Counting the levels of the attractive Hellmann potential

In the continuum in three dimensions, H = −½∇² + V(r) in atomic units, with V(r) = −(1 + e^(−r))/r. For E = −0.006, −0.01 and −0.024, limit the number N(ℓ) of levels below E with angular momentum ℓ, and the total Σ(2ℓ + 1)N(ℓ).

Limits and their constants are rounded outwards to the digits shown (lower ones down, upper ones up), before being turned into whole counts; bounds on q may have an extra margin. The tables' limits and the percentages come from the printed numbers.

In t = ln r, N(ℓ) counts the levels of −d²/dt² − q below −λ², where λ = ℓ + ½ and q = r²(E − V)/0.5. At E = −0.006, q = r(2 − 0.012r + 2e^(−r)), which peaks at r ≈ 83 and vanishes at 167. As q ≤ 83.34 ≤ 9.5², only ℓ ≤ 8 can count (Hardy). Each nodal interval needs its own share of ∫q₊^p dt, where q₊ = max(q, 0) (Bargmann for p = 1, otherwise Glaser–Martin–Grosse–Thirring):
∫q₊ dt ≈ 168.67, times 1/2, gives N ≤ 84.34/λ
∫q₊² dt ≈ 9268.2, times 3/16, gives N ≤ 1738/λ³
∫q₊⁴ dt ≈ 4.4092×10⁷, times 945/8192, gives N ≤ 5087000/λ⁷
∫√q₊ dt ≈ 29.772, times 2/π, gives N ≤ 18.96, as V is monotonic (Calogero–Cohn)
Solvable wells in t, with y ∝ r^b, give both limits. Morse's c + A(2y − y²) has ⌈(√A − √(λ² − c))/|b| − ½⌉ levels. A negative count means none. Interval arithmetic proves:
(a) Aimed at ℓ = 0, y = r/83 allows q ≥ 83(2y − y²), so N ≥ ⌈8.610 − λ⌉.
(b) Aimed at ℓ = 6, y = r/83 allows q ≤ 2.4 + 81(2y − y²), so N ≤ ⌈8.500 − √(λ² − 2.4)⌉ for λ² > 2.4.
(c) Aimed at ℓ = 0, y = (r/77)^(3/4) allows q ≤ 85(2y − y²), so N ≤ ⌈11.793 − 4λ/3⌉.
The table has the three integral limits that depend on λ, which are to be rounded down, and the lettered ones, which are to be rounded up. Then come the range that all the limits prove, Calogero and Cohn's included, and the true N from a validated node count.
ℓ | p=1 | p=2 | p=4 | (a) | (b) | (c) | proved | N
0 | 168.7 | 14000 | 652000000 | 8.11 | none | 11.13 | 9–12 | 9
1 | 56.3 | 515 | 298000 | 7.11 | none | 9.80 | 8–10 | 8
2 | 33.8 | 112 | 8340 | 6.11 | 6.54 | 8.46 | 7 | 7
3 | 24.1 | 40.6 | 791 | 5.11 | 5.37 | 7.13 | 6 | 6
4 | 18.8 | 19.1 | 137 | 4.11 | 4.28 | 5.80 | 5 | 5
5 | 15.4 | 10.5 | 33.5 | 3.11 | 3.23 | 4.46 | 4 | 4
6 | 12.98 | 6.33 | 10.4 | 2.11 | 2.19 | 3.13 | 3 | 3
7 | 11.3 | 4.12 | 3.82 | 1.11 | 1.17 | 1.80 | 2 | 2
8 | 9.93 | 2.84 | 1.59 | 0.11 | 0.15 | 0.46 | 1 | 1
The total, 285, is bracketed by 9 + 24 + 35 + 42 + 45 + 44 + 39 + 30 + 17 = 285 and 12 + 30 + 35 + 42 + 45 + 44 + 39 + 30 + 17 = 294. For ℓ ≤ 8, Bargmann alone allows 1470, and all the integrals 700. Numerically, as λ rises from ½, N drops at λ ≈ 0.90, 1.73, 2.64, 3.63, 4.63, 5.63, 6.63, 7.63 and 8.63. These have Σλ ≈ 42.05 and Σλ³ ≈ 1728, which are 50% and 99% of their Lieb–Thirring limits, 84.34 and 1738.

At E = −0.01, q = r(2 − 0.02r + 2e^(−r)), which peaks at r ≈ 50 and vanishes at 100. As q ≤ 50.01 ≤ 7.5², only ℓ ≤ 6 can count. The integrals are about 102.00, 3342.2, 5714700 and 23.309, so N ≤ 51.01/λ, 626.7/λ³, 659300/λ⁷ and 14.84.
(a) Aimed at ℓ = 0, y = r/50 allows q ≥ 50(2y − y²), so N ≥ ⌈6.571 − λ⌉.
(b) Aimed at ℓ = 4, y = r/50 allows q ≤ 0.74 + 50(2y − y²), so N ≤ ⌈6.572 − √(λ² − 0.74)⌉ for λ² > 0.74.
(c) Aimed at ℓ = 0, y = (r/50)^(3/4) allows q ≤ 0.01 + 50(2y − y²), so N ≤ ⌈8.929 − 4√(λ² − 0.01)/3⌉.
ℓ | p=1 | p=2 | p=4 | (a) | (b) | (c) | proved | N
0 | 102.1 | 5020 | 84400000 | 6.07 | none | 8.28 | 7–9 | 7
1 | 34.1 | 186 | 38600 | 5.07 | 5.35 | 6.94 | 6 | 6
2 | 20.5 | 40.2 | 1090 | 4.07 | 4.23 | 5.60 | 5 | 5
3 | 14.6 | 14.7 | 103 | 3.07 | 3.18 | 4.27 | 4 | 4
4 | 11.4 | 6.88 | 17.7 | 2.07 | 2.16 | 2.94 | 3 | 3
5 | 9.28 | 3.77 | 4.34 | 1.07 | 1.14 | 1.60 | 2 | 2
6 | 7.85 | 2.29 | 1.35 | 0.07 | 0.13 | 0.27 | 1 | 1
The total, 140, is bracketed by 7 + 18 + 25 + 28 + 27 + 22 + 13 = 140 and 9 + 18 + 25 + 28 + 27 + 22 + 13 = 142.

At E = −0.024, q = 2r(1 − 0.024r + e^(−r)), which peaks at r ≈ 21 and vanishes at 41.7. As q ≤ 20.84 ≤ 5.5², only ℓ ≤ 4 can count. The integrals are about 43.667, 587.32, 172560 and 15.437, so N ≤ 21.84/λ, 110.2/λ³, 19910/λ⁷ and 9.83.
(a) Aimed at ℓ = 3, y = r/21 allows q ≥ −1.21 + 22(2y − y²), so N ≥ ⌈4.190 − √(λ² + 1.21)⌉.
(b) Aimed at ℓ = 0, y = r/19 allows q ≥ 19(2y − y²), so N ≥ ⌈3.858 − λ⌉.
(c) Aimed at ℓ = 3, y = r/21 allows q ≤ 0.86 + 20(2y − y²), so N ≤ ⌈3.973 − √(λ² − 0.86)⌉ for λ² > 0.86.
(d) Aimed at ℓ = 0, y = (r/21)^(3/4) allows q ≤ 21(2y − y²), so N ≤ ⌈5.611 − 4λ/3⌉.
ℓ | p=1 | p=2 | p=4 | (a) | (b) | (c) | (d) | proved | N
0 | 43.7 | 882 | 2550000 | 2.98 | 3.35 | none | 4.95 | 4–5 | 4
1 | 14.6 | 32.7 | 1170 | 2.32 | 2.35 | 2.80 | 3.62 | 3 | 3
2 | 8.74 | 7.06 | 32.7 | 1.45 | 1.35 | 1.66 | 2.28 | 2 | 2
3 | 6.24 | 2.58 | 3.10 | 0.52 | 0.35 | 0.60 | 0.95 | 1 | 1
4 | 4.86 | 1.21 | 0.54 | −0.45 | −0.65 | −0.43 | −0.38 | 0 | 0
The total, 30, is bracketed by 4 + 9 + 10 + 7 = 30 and 5 + 9 + 10 + 7 = 31.

Where the rounded working above lands on a short decimal, the bound is taken one unit further out, to allow for the digits not shown.